The transverse-field Ising model on an 11-site fragment of the face-centred cubic lattice, at Γ = 0.5

With Pauli matrices on 11 sites, H = C − Γ Σ Xᵢ and C = Σ J ZᵢZⱼ over 13 bonds:
J = 1 on 1–2, 1–3, 2–3, 3–5, 4–6, 4–7, 5–8, 6–7, 7–9, 8–10, 8–11, 9–10, 10–11
Bound the lowest energy E₀.

Bounds are rounded outwards (lower ones down, upper ones up), and the values g(b) are rounded down before they are summed. Errors come from the printed bounds.

C is least, −7, in 54 configurations, such as {3,4,6,8,9} down, which frustrates 1–2, 4–6, 10–11. So −7 − 11×0.5 = −12.5 ≤ E₀ ≤ −7. Give each site half of its bonds' energy, of size at most ½Σ|J|. Xᵢ anticommutes with that, so E₀ ≥ −7×√(0.5² + 1²) − 4×√(0.5² + 1.5²) ≥ −14.151. That ignores frustration. Sharing out only 0.25C, and bounding the rest by C's minimum, E₀ ≥ −0.75×7 − 7×√(0.5² + 0.25²) − 4×√(0.5² + 0.375²) ≥ −11.664.

No off-diagonal element is positive, so E₀ ≥ min Hψ/ψ over configurations, for any ψ > 0 (Barta). Take ψ = r^(C/2) with r = 0.56. If flipping site i raises C by 2bᵢ, then Hψ/ψ = Σ g(bᵢ) with g(b) = −b/2 − 0.5×0.56ᵇ, which is at least −1.588 at b = 3, −1.157 at 2, −0.78 at 1, −0.5 at 0, −0.393 at −1, −0.595 at −2, −1.348 at −3. The worst configuration at each value of C:
C | configurations | down spins of the worst | Hψ/ψ
−7 | 54 | {3,4,6,8,9} | 3g(3) + 2g(2) + g(1) + 5g(0) ≥ −10.358
−5 | 216 | {3,7,8} | 3g(3) + g(2) + 6g(0) + g(−1) ≥ −9.314
−3 | 378 | {3,8,9} | 2g(3) + 2g(2) + g(1) + 3g(0) + g(−1) + 2g(−2) ≥ −9.353
−1 | 432 | {4,6,8,9} | 2g(3) + g(2) + g(1) + 4g(0) + 2g(−2) + g(−3) ≥ −9.651
1 | 396 | {3,7} | 2g(3) + 6g(0) + g(−2) + 2g(−3) ≥ −9.467
3 | 288 | {3,4} | g(3) + g(2) + 4g(0) + g(−1) + 2g(−2) + 2g(−3) ≥ −9.024
5 | 164 | {1,2,5} | g(3) + g(2) + 2g(0) + g(−1) + 4g(−2) + 2g(−3) ≥ −9.214
7 | 80 | {3} | g(3) + 3g(0) + 4g(−2) + 3g(−3) ≥ −9.512
9 | 30 | {1} | g(2) + g(0) + g(−1) + 5g(−2) + 3g(−3) ≥ −9.069
11 | 8 | {1,2,3} | g(0) + g(−1) + 6g(−2) + 3g(−3) ≥ −8.507
13 | 2 | {} | 7g(−2) + 4g(−3) ≥ −9.557
So Barta's bound is E₀ ≥ −10.358.

The eigenvector certifies −9.51811 ≤ E₀ ≤ −9.51810. It has mean X ≈ 0.58, and weight ≈ 0.78 on the 54 minima of C. Optimized Barta and Rayleigh bounds, with sizes counted after symmetry, and errors from that upper end relative to the 2.5181 that it gains below −7:
  log ψ ∝ C (1 parameter): −10.335 (32%) and −9.249 (11%)
  a weight per bond (6 parameters): −9.961 (18%) and −9.353 (6.6%)
  + ZᵢZⱼ at distance 2 (10 parameters, 0.1 s): −9.712 (7.7%) and −9.474 (1.8%)
  + all ZᵢZⱼ (21 parameters, 0.1 s): −9.663 (5.8%) and −9.501 (0.68%)
  + any function of each bᵢ (23 parameters, 0.2 s): −9.601 (3.3%) and −9.504 (0.56%)
Minimizing ⟨H⟩ subject only to ⟨O†O⟩ ≥ 0 needs no enumeration. It gives −10.112 (24%; 68 moments) with O spanned by 1 and single Paulis, −9.904 (15%; 132 moments) with bond ZZ too and −9.543 (0.99%; 700 moments, 0.6 s) with all bond strings.

The two simple lower bounds at other fields, each retuned, with wC shared out among the sites and the rest bounded by C's minimum:
Γ | w | anticommutation ≥ | r | Barta ≥ | E₀ ≤
0.25 | 0.15 | −9.34 | 0.44 | −8.53 | −8.10
1 | 0.55 | −16.33 | 0.683 | −14.58 | −13.47
3 | 1 | −35.56 | 0.8571 | −34.65 | −33.97
10 | 1 | −110.80 | 0.9522 | −110.56 | −110.31